Foreseeing from small pieces where a 2-RDM bound needs help: 10 electrons in 8 orbitals of the anion C#C[NH-] with its C1–C2 bond stretched to 2.60 Å

The anion C₂H₂N⁻ (SMILES C#C[NH-], with its heavy atoms numbered from the left), with its C1–C2 bond stretched from 1.24 to 2.60 Å. Bond lengths in Å: C2–N 1.29; C1–H4 1.07. We keep 10 electrons in 8 localized RHF/6-31G* orbitals, and freeze the other 12. Filled in the mean field: 1 = σ(C1–H4), 2 = sp(C2), 3 = sp(N), 4 = s(C1), 5 = p(C1). Empty: 6 = π*(C2–N), 7 = p′(C1), 8 = σ*(C1–H4).

H = Σ h_pq E_pq + ½ Σ (pq|rs)(E_pq E_rs − δ_qr E_ps), where E_pq = a_p†a_q + b_p†b_q, and a and b annihilate up and down electrons. Our bounds are for this finite model, defined by these rounded integrals, with h_pq = h_qp, (pq|rs) = (qp|rs) = (rs|pq) and all others zero. Repulsion integrals under 8 were replaced by their mean field. All energies are in millihartree.
h11 = −3255, h22 = −2925, h33 = −2500, h44 = −3264, h55 = −2879, h66 = −2524, h77 = −3122, h88 = −2496, h12 = 5, h14 = −224, h15 = −1, h17 = 15, h18 = −413, h23 = 16, h24 = −59, h25 = −3, h27 = 36, h28 = −1, h34 = −7, h35 = −13, h36 = −106, h46 = 8, h47 = 91, h48 = 34, h56 = 135, h67 = 4, h68 = 2, h78 = 8
(11|11) = 683, (11|22) = 184, (11|33) = 115, (11|44) = 394, (11|55) = 420, (11|66) = 181, (11|77) = 476, (11|88) = 626, (22|22) = 648, (22|33) = 282, (22|44) = 255, (22|55) = 242, (22|66) = 518, (22|77) = 241, (22|88) = 198, (33|33) = 689, (33|44) = 145, (33|55) = 145, (33|66) = 370, (33|77) = 136, (33|88) = 121, (44|44) = 602, (44|55) = 475, (44|66) = 236, (44|77) = 546, (44|88) = 453, (55|55) = 463, (55|66) = 234, (55|77) = 474, (55|88) = 438, (66|66) = 522, (66|77) = 225, (66|88) = 194, (77|77) = 612, (77|88) = 505, (88|88) = 630
(14|14) = 13, (15|15) = 30, (17|17) = 34, (18|18) = 151, (25|25) = 8, (26|26) = 85, (36|36) = 60, (45|45) = 80, (46|46) = 8, (47|47) = 96, (48|48) = 46, (56|56) = 44, (57|57) = 26, (58|58) = 22, (78|78) = 30
(11|14) = 27, (11|18) = −10, (11|27) = −19, (11|28) = −8, (11|35) = −9, (11|36) = 15, (11|48) = 63, (11|56) = −78, (22|17) = −8, (22|18) = 26, (22|27) = 41, (22|28) = 17, (22|35) = 19, (22|36) = 66, (22|47) = −35, (22|48) = −23, (22|56) = 75, (33|18) = 11, (33|27) = 14, (33|35) = −8, (33|36) = −118, (33|47) = −10, (33|48) = −10, (33|56) = 51, (44|18) = 106, (44|27) = −22, (44|35) = −8, (44|36) = 21, (44|46) = −8, (44|48) = −54, (44|56) = −78, (44|78) = 8, (55|14) = 23, (55|18) = 87, (55|27) = −16, (55|35) = −8, (55|36) = 21, (55|56) = −75, (66|18) = 27, (66|27) = 31, (66|28) = 13, (66|35) = 16, (66|36) = 40, (66|47) = −22, (66|48) = −16, (66|56) = 73, (77|14) = 30, (77|18) = 116, (77|27) = −26, (77|35) = −9, (77|36) = 20, (77|47) = −11, (77|56) = −82, (88|14) = 19, (88|18) = 12, (88|27) = −20, (88|28) = −8, (88|35) = −9, (88|36) = 16, (88|48) = 40, (88|56) = −81
(14|18) = 23, (14|48) = 18, (14|56) = −9, (15|16) = −9, (15|45) = 28, (15|46) = −8, (15|58) = 21, (16|45) = −9, (17|47) = 33, (17|78) = 28, (18|48) = −14, (18|56) = −22, (23|26) = 21, (24|47) = −9, (25|26) = 24, (26|67) = 8, (27|56) = 13, (35|36) = 9, (36|56) = 8, (45|46) = −23, (45|58) = 19, (47|78) = 25

We want to raise a lower bound on the energy E of the lowest singlet. In a large molecule, trying every condition would be too slow. Can small pieces of it, as in the method of increments, tell us which to add? The variational 2-RDM (two-electron reduced density matrix) lower bound, or bootstrap, is a semidefinite program. Its unknowns are the one- and two-body moments (expectation values), and it minimizes ⟨H⟩ under conditions that the true state meets. The moments that it finds, the minimizer, need not be those of any state. They can be taken real, and averaged over spin rotations. We start with the sum rules ⟨N⟩ = 10, ⟨E_pq N⟩ = 10⟨E_pq⟩ and ⟨S²⟩ = 0, and with ⟨O†O⟩ ≥ 0 for every O that removes two electrons (the P condition), adds two (Q) or moves one (G). At each step we try several further conditions, and keep the cheapest that gains at least two thirds as much as the best.

For orbital 1, say, α1 = a1†a1, β1 = b1†b1, α1′ = 1 − α1, n1 = E11, m1 = 2 − n1, S1 is its spin, and z1, s1 and d1 project on zero, single and double occupation. A configuration lists the number of electrons in each orbital. The upper bound comes from a trial state, here the lowest singlet eigenvector, at −16250.081. Its main configurations, with their weights rounded down, are 22222000 87.9%, 21221110 2.6%, 22221100 2.4%, 22202020 1.6%, 22220020 1.2%, 20222200 1.0%. Numbers are computed in floating point unless they are called proved. Proved bounds are rounded outwards. Unproved energies and gains can be off by 1 in their last digit, as we round them so that they add up. Working uses the printed numbers, an expectation value given without working uses the unrounded moments, and a 0 may be a small number rounded.

We group each empty orbital with the filled one with which it has the largest exchange integral (pq|pq), which gives {1,8}, {2,6}, {3}, {4,7} and {5}. A piece is a few of these groups, with the other orbitals frozen at their mean-field occupations. P, Q and G are exact for two electrons or two holes, so the error starts with pairs of groups. We compare them with the lowest singlet of each such piece that has two to four empty orbitals.
piece | filled orbitals | largest integral that excites both | gap
{1,2,6,8} | σ(C1–H4) and sp(C2) | none | 0.028
{1,4,7,8} | σ(C1–H4) and s(C1) | (17|47) = 33 | 1.539
{2,4,6,7} | sp(C2) and s(C1) | none | 0.142
If these errors simply added, the whole bound's would be 1.709.

Step 1. P, Q and G give −16275.551, which leaves a gap of 25.470. We show a few of the moments, rounded, in units of 10⁻³. We mostly pick ones that differ a lot from the trial state's, or that a test below depends on.
moment | meaning | trial state | minimizer
m5 | holes in p(C1) | 100 | 378
n6 | electrons in π*(C2–N) | 100 | 323
z5 | p(C1) empty | 22 | 72
m2n6 | holes in sp(C2) times electrons in π*(C2–N) | 73 | 196
S5·S6 | spin correlation of p(C1) and π*(C2–N) | −39 | −160
E65 | an electron from p(C1) to π*(C2–N) | 203 | 240
E65n6 | an electron from p(C1) to π*(C2–N), times electrons in π*(C2–N) | −26 | −102
Against the trial state, the minimizer changes the terms of H that move no electrons by +46.39. Among the others, it saves most on moving an electron from p(C1) to π*(C2–N) (−37.65).
With K = n6 + n7 + n8 electrons excited, ⟨K(K − 1)⟩/⟨K⟩ would be 1 for double excitations alone. It is 0.96 in the trial state and 1.45 in the minimizer, whose excitations come in larger bunches.

To find the numbered tests, we scan thousands of simple inequalities at the minimizer, and pick a few that it breaks, favouring short ones with a large estimated gain.

Erdahl's T1 condition is ⟨O†O + OO†⟩ ≥ 0 for any sum O of products of three annihilators. The three-body terms cancel.
(1) This tests the amplitude for moving an electron from p(C1) to π*(C2–N) with the T1 operators u = a2a6b6, v = a2b5a6 and w = a2a5b5, writing (u,v) for ⟨u†v + vu†⟩.
(u,u) = ⟨α2α6β6 + α2′α6′β6′⟩ = ⟨½ m2 + d6 − ½ m2n6⟩ = ½(124) + 39 − ½(196) = 3
(v,v) = ⟨α2β5α6 + α2′β5′α6′⟩ = ⟨½ n6 + ¼ m2m5 − ¼ m2n6 − ¼ m5n6 − ⅓ S2·S5 + ⅓ S2·S6 − ⅓ S5·S6⟩ = ½(323) + ¼(173) − ¼(196) − ¼(415) − ⅓(−6) + ⅓(10) − ⅓(−160) ≈ 111
(w,w) = ⟨α2α5β5 + α2′α5′β5′⟩ = ⟨1 − ½ m2 − m5 + z5 + ½ m2m5⟩ = 1000 − ½(124) − 378 + 72 + ½(173) = 718.5
(u,v) = ⟨b6†b5α2′ − b6†b5α6⟩ = ⟨−½ E65n6 + ⅓ E65m2 − ⅙ E62E25⟩ = −½(−102) + ⅓(62) − ⅙(41) ≈ 65
(u,w) = ⟨a6†b6†b5a5⟩ = ⟨½ E65²⟩ = ½(−235) = −117.5
(v,w) = ⟨−a6†a5 + a6†a5α2′ + a6†a5β5′⟩ = ⟨−½ E65 + ½ E65m5 + ⅙ E65m2 + ⅙ E62E25⟩ = −½(240) + ½(−136) + ⅙(62) + ⅙(41) ≈ −171
For O = 12u − 5v + w, (O,O) = 144(3) + 25(111) + 718.5 − 120(65) + 24(−117.5) − 10(−171) = −4984.5, which is impossible. The trial state gives 680.

(2) An odd number of electrons in p′(C1) leaves a net spin. With Y = n7 − 1 and T = 2 S5 + 2 S6 + S7, Y + 2Tz is odd, so its square is at least 1, and averaging over rotations gives 3Y² + 4T² ≥ 3.
⟨Y²⟩ = ⟨1 − n7 + 2 d7⟩ = 1000 − 248 + 2(39) = 830
⟨T²⟩ = ⟨3 s5 + 3 s6 + ¾ s7 + 8 S5·S6 + 4 S5·S7 + 4 S6·S7⟩ = 3(234) + 3(245) + ¾(171) + 8(−160) + 4(−12) + 4(−35) ≈ 97
⟨3Y² + 4T² − 3⟩ = 3(830) + 4(97) − 3000 = −122, which is impossible. The trial state gives 54.

T2 is like T1, but for products of a creator followed by two annihilators. Braces limit O to some orbitals. Doublet or quartet limits O to that spin. We can ask that a few orbitals have a positive reduced density matrix, with only the electron numbers and spins that the other orbitals can complete. Its higher moments are new unknowns, shared with any other condition on those orbitals.
A condition's cost is its number of Lagrange multipliers: one for an equation or inequality, and r(r + 1)/2 for each spin block with r rows, which makes 6304 for P, Q and G. Its gain is the rise in the bound when we add it and solve again. Its gain in its piece is defined in the same way, for the piece made of its own orbitals, with the conditions kept so far that lie there.
condition | cost | gain in its piece | gain
T1 on {2,4,6,7} | 220 | 0.125 | 0.702
quartet T2 on {1,2,6,8} | 300 | 0.014 | 0.794
quartet T2 on {1,4,7,8} | 300 | 1.512 | 2.685
density matrix of {1,2,6,8} | 902 | 0.028 | 2.212
density matrix of {1,4,7,8} | 902 | 1.539 | 5.833
density matrix of {2,4,6,7} | 902 | 0.142 | 4.863
We keep the density matrix of {1,4,7,8}, and the gap falls to 19.637.

Step 2.
moment | meaning | trial state | minimizer
m5 | holes in p(C1) | 100 | 360
z2 | sp(C2) empty | 11 | 16
m2n6 | holes in sp(C2) times electrons in π*(C2–N) | 73 | 191
S5·S6 | spin correlation of p(C1) and π*(C2–N) | −39 | −158
E65 | an electron from p(C1) to π*(C2–N) | 203 | 238
⟨K(K − 1)⟩/⟨K⟩ is 1.33, against 0.96 in the trial state.

The negative eigenvalues of the whole T1 matrix, over spin orbitals, add up to −424 in those units, with most weight on products of the orbitals 266 (14%), 557 (10%), 256 (9%) and 277 (6%). Those of T2 add up to −2211, led by 5†26 (7%), 6†57 (6%), 7†56 (3%) and 6†56 (3%).

(3) X = n6 − m2, the electrons in sp(C2) and π*(C2–N) less 2, takes integer values, so X² ≥ X.
⟨X⟩ = ⟨n6 − m2⟩ = 313 − 121 = 192
⟨X²⟩ = ⟨m2 + n6 + 2 z2 + 2 d6 − 2 m2n6⟩ = 121 + 313 + 2(16) + 2(37) − 2(191) = 158
⟨½X(X − 1)⟩ = ½(158) − ½(192) = −17, which is impossible. The trial state gives 13.8.

(4) This tests the amplitude for moving an electron from p(C1) to π*(C2–N) with the T1 operators u = a2a6b6, v = a2b5a6 and w = b2a5a6.
(u,u) = ⟨α2α6β6 + α2′α6′β6′⟩ = ⟨½ m2 + d6 − ½ m2n6⟩ = ½(121) + 37 − ½(191) = 2
(v,v) = ⟨α2β5α6 + α2′β5′α6′⟩ = ⟨½ n6 + ¼ m2m5 − ¼ m2n6 − ¼ m5n6 − ⅓ S2·S5 + ⅓ S2·S6 − ⅓ S5·S6⟩ = ½(313) + ¼(166) − ¼(191) − ¼(393) − ⅓(−5) + ⅓(10) − ⅓(−158) ≈ 110
(w,w) = ⟨β2α5α6 + β2′α5′α6′⟩ = ⟨½ n6 + ¼ m2m5 − ¼ m2n6 − ¼ m5n6 − ⅓ S2·S5 − ⅓ S2·S6 + ⅓ S5·S6⟩ = ½(313) + ¼(166) − ¼(191) − ¼(393) − ⅓(−5) − ⅓(10) + ⅓(−158) ≈ −2.3, which is already impossible
(u,v) = ⟨b6†b5α2′ − b6†b5α6⟩ = ⟨−½ E65n6 + ⅓ E65m2 − ⅙ E62E25⟩ = −½(−99) + ⅓(60) − ⅙(40) ≈ 63
(u,w) = ⟨a2†b6†b2a5⟩ = ⟨−⅙ E65m2 + ⅓ E62E25⟩ = −⅙(60) + ⅓(40) ≈ 3.3
(v,w) = ⟨−a2†b5†b2a5⟩ = ⟨⅔ S2·S5⟩ = ⅔(−5) ≈ −3.3
For O = 2u − v − w, (O,O) = 4(2) + 110 + (−2.3) − 4(63) − 4(3.3) + 2(−3.3) ≈ −156, which is impossible. The trial state gives 18.9.

condition | cost | gain in its piece | gain
T1 on {1,4,7,8} | 220 | 0.000 | 0.000
T1 on {2,4,6,7} | 220 | 0.125 | 0.631
quartet T2 on {1,2,6,8} | 300 | 0.014 | 0.059
quartet T2 on {2,4,6,7} | 300 | 0.125 | 0.646
density matrix of {1,2,6,8} | 902 | 0.028 | 1.308
density matrix of {2,4,6,7} | 902 | 0.142 | 4.764
T1 on {1,2,4,6,7,8} | 2695 | 0.399 | 1.312
We keep the density matrix of {2,4,6,7}, and the gap falls to 14.873.

Step 3.
moment | meaning | trial state | minimizer
m5 | holes in p(C1) | 100 | 314
n6 | electrons in π*(C2–N) | 100 | 289
m2n6 | holes in sp(C2) times electrons in π*(C2–N) | 73 | 162
E65 | an electron from p(C1) to π*(C2–N) | 203 | 244
E65n6 | an electron from p(C1) to π*(C2–N), times electrons in π*(C2–N) | −26 | −113
⟨K(K − 1)⟩/⟨K⟩ is 1.17, against 0.96 in the trial state.

(5) This tests the amplitude for moving an electron from p(C1) to π*(C2–N) with the T1 operators u = a2a6b6, v = a2a5b6 and w = a2b5a6.
(u,u) = ⟨α2α6β6 + α2′α6′β6′⟩ = ⟨½ m2 + d6 − ½ m2n6⟩ = 20
(v,v) = ⟨α2α5β6 + α2′α5′β6′⟩ = ⟨½ n6 + ¼ m2m5 − ¼ m2n6 − ¼ m5n6 + ⅓ S2·S5 − ⅓ S2·S6 − ⅓ S5·S6⟩ = 84
(w,w) = ⟨α2β5α6 + α2′β5′α6′⟩ = ⟨½ n6 + ¼ m2m5 − ¼ m2n6 − ¼ m5n6 − ⅓ S2·S5 + ⅓ S2·S6 − ⅓ S5·S6⟩ = 101
(u,v) = ⟨−a6†a5α2′ + a6†a5β6⟩ = ⟨½ E65n6 − ⅙ E65m2 − ⅙ E62E25⟩ = −70
(u,w) = ⟨b6†b5α2′ − b6†b5α6⟩ = ⟨−½ E65n6 + ⅓ E65m2 − ⅙ E62E25⟩ = 70
(v,w) = ⟨−a5†b6†b5a6⟩ = ⟨⅔ S5·S6⟩ = −89
For O = 3u + v − w, (O,O) = 9(20) + 84 + 101 + 6(−70) − 6(70) − 2(−89) = −297, which is impossible. The trial state gives 41.

T2′ extends T2 by letting each of its two squares add its own single annihilators, on any of the same orbitals, to O.
From here on, if no candidate gains much, we also try T2′ on one or two pieces of three groups, which we pick by an estimate on the whole molecule.
condition | cost | gain in its piece | gain
quartet T2 on {1,4,7,8} | 300 | 0.000 | 0.000
T1 on {1,4,5,7,8} | 875 | 0.000 | 0.115
T1 on {2,3,4,6,7} | 875 | 0.002 | 0.000
density matrix of {1,2,6,8} | 902 | 0.028 | 0.655
T1 on {1,2,4,6,7,8} | 2695 | 0.083 | 0.307
T2′ on {2,4,6,7} | 2928 | 0.000 | 0.000
T2′ on {1,2,5,6,8} | 10455 | 1.147 | 2.686
T2′ on {2,4,5,6,7} | 10455 | 7.332 | 5.718
We keep T2′ on {2,4,5,6,7}, and the gap falls to 9.155.

Step 4. The unit is now 10⁻⁴.
moment | meaning | trial state | minimizer
m5 | holes in p(C1) | 1002 | 2547
n6 | electrons in π*(C2–N) | 1004 | 2194
m2n6 | holes in sp(C2) times electrons in π*(C2–N) | 733 | 1199
E65 | an electron from p(C1) to π*(C2–N) | 2032 | 2360
E65n6 | an electron from p(C1) to π*(C2–N), times electrons in π*(C2–N) | −259 | −636
Against the trial state, the minimizer changes the terms of H that move no electrons by +30.09. Among the others, it saves most on moving an electron from p(C1) to π*(C2–N) (−20.93).
⟨K(K − 1)⟩/⟨K⟩ is 1.19, against 0.96 in the trial state.

The negative eigenvalues of T1 add up to −1593, led by 266 (18%), 158 (16%), 478 (7%) and 128 (7%). Those of T2 add up to −6471, led by 6†18 (7%), 8†58 (4%), 5†18 (4%) and 1†16 (3%).

(6) This tests the amplitude for moving an electron from p(C1) to π*(C2–N) with the T1 operators u = a2a6b6, v = a2a5b6 and w = a2a5b5.
(u,u) = ⟨α2α6β6 + α2′α6′β6′⟩ = ⟨½ m2 + d6 − ½ m2n6⟩ = 132
(v,v) = ⟨α2α5β6 + α2′α5′β6′⟩ = ⟨½ n6 + ¼ m2m5 − ¼ m2n6 − ¼ m5n6 + ⅓ S2·S5 − ⅓ S2·S6 − ⅓ S5·S6⟩ = 618
(w,w) = ⟨α2α5β5 + α2′α5′β5′⟩ = ⟨1 − ½ m2 − m5 + z5 + ½ m2m5⟩ = 7985
(u,v) = ⟨−a6†a5α2′ + a6†a5β6⟩ = ⟨½ E65n6 − ⅙ E65m2 − ⅙ E62E25⟩ = −411
(u,w) = ⟨a6†b6†b5a5⟩ = ⟨½ E65²⟩ = −1037
(v,w) = ⟨b6†b5 − b6†b5α2′ − b6†b5α5′⟩ = ⟨½ E65 − ½ E65m5 − ⅓ E65m2 + ⅙ E62E25⟩ = 1341
For O = 17u + 8v + w, (O,O) = 289(132) + 64(618) + 7985 + 272(−411) + 34(−1037) + 16(1341) = −39909, which is impossible. The trial state gives 10176.

condition | cost | gain in its piece | gain
T1 on {1,3,4,7,8} | 875 | 0.000 | 0.015
quartet T2 on {1,2,3,6,8} | 1275 | 0.015 | 0.119
T2′ on {1,2,6,8} | 2928 | 0.028 | 0.338
T2′ on {1,2,5,6,8} | 10455 | 1.147 | 0.669
T2′ on {1,2,4,6,7,8} | 30201 | 0.193 | 2.164
We keep T2′ on {1,2,4,6,7,8}, and the gap falls to 6.991.

In one more step we solve with 8 conditions, but the one that we would keep narrows the gap by only 4%. We stop without it.

At two of the four steps, a condition with the largest gain in its piece also gained most in the whole. These four additions cost 42460. Leaving out each addition in turn would lose 0.256, 0.657, 5.600 and 2.164. For comparison, P, Q and G would leave 8.128 with all of T1 at a cost of 15792, or 4.265 with all of T2′ at a cost of 164856.

For the conditions that we kept, the Lagrange multipliers write H as a constant plus terms with nonnegative expectation values (a sum-of-squares certificate, too long to print). Rounding them and the trial state, checking in exact arithmetic and rounding the result outwards proves −16257.073 ≤ E ≤ −16250.080.
Evaluating the certificate in the trial state shows where the remaining gap is, rounded so as to add up: 0.447 in P, 1.058 in Q, 2.331 in G, 0.105 in the density matrix of {1,4,7,8}, 0.431 in the density matrix of {2,4,6,7}, 2.108 in T2′ on {2,4,5,6,7} and 0.511 in T2′ on {1,2,4,6,7,8}.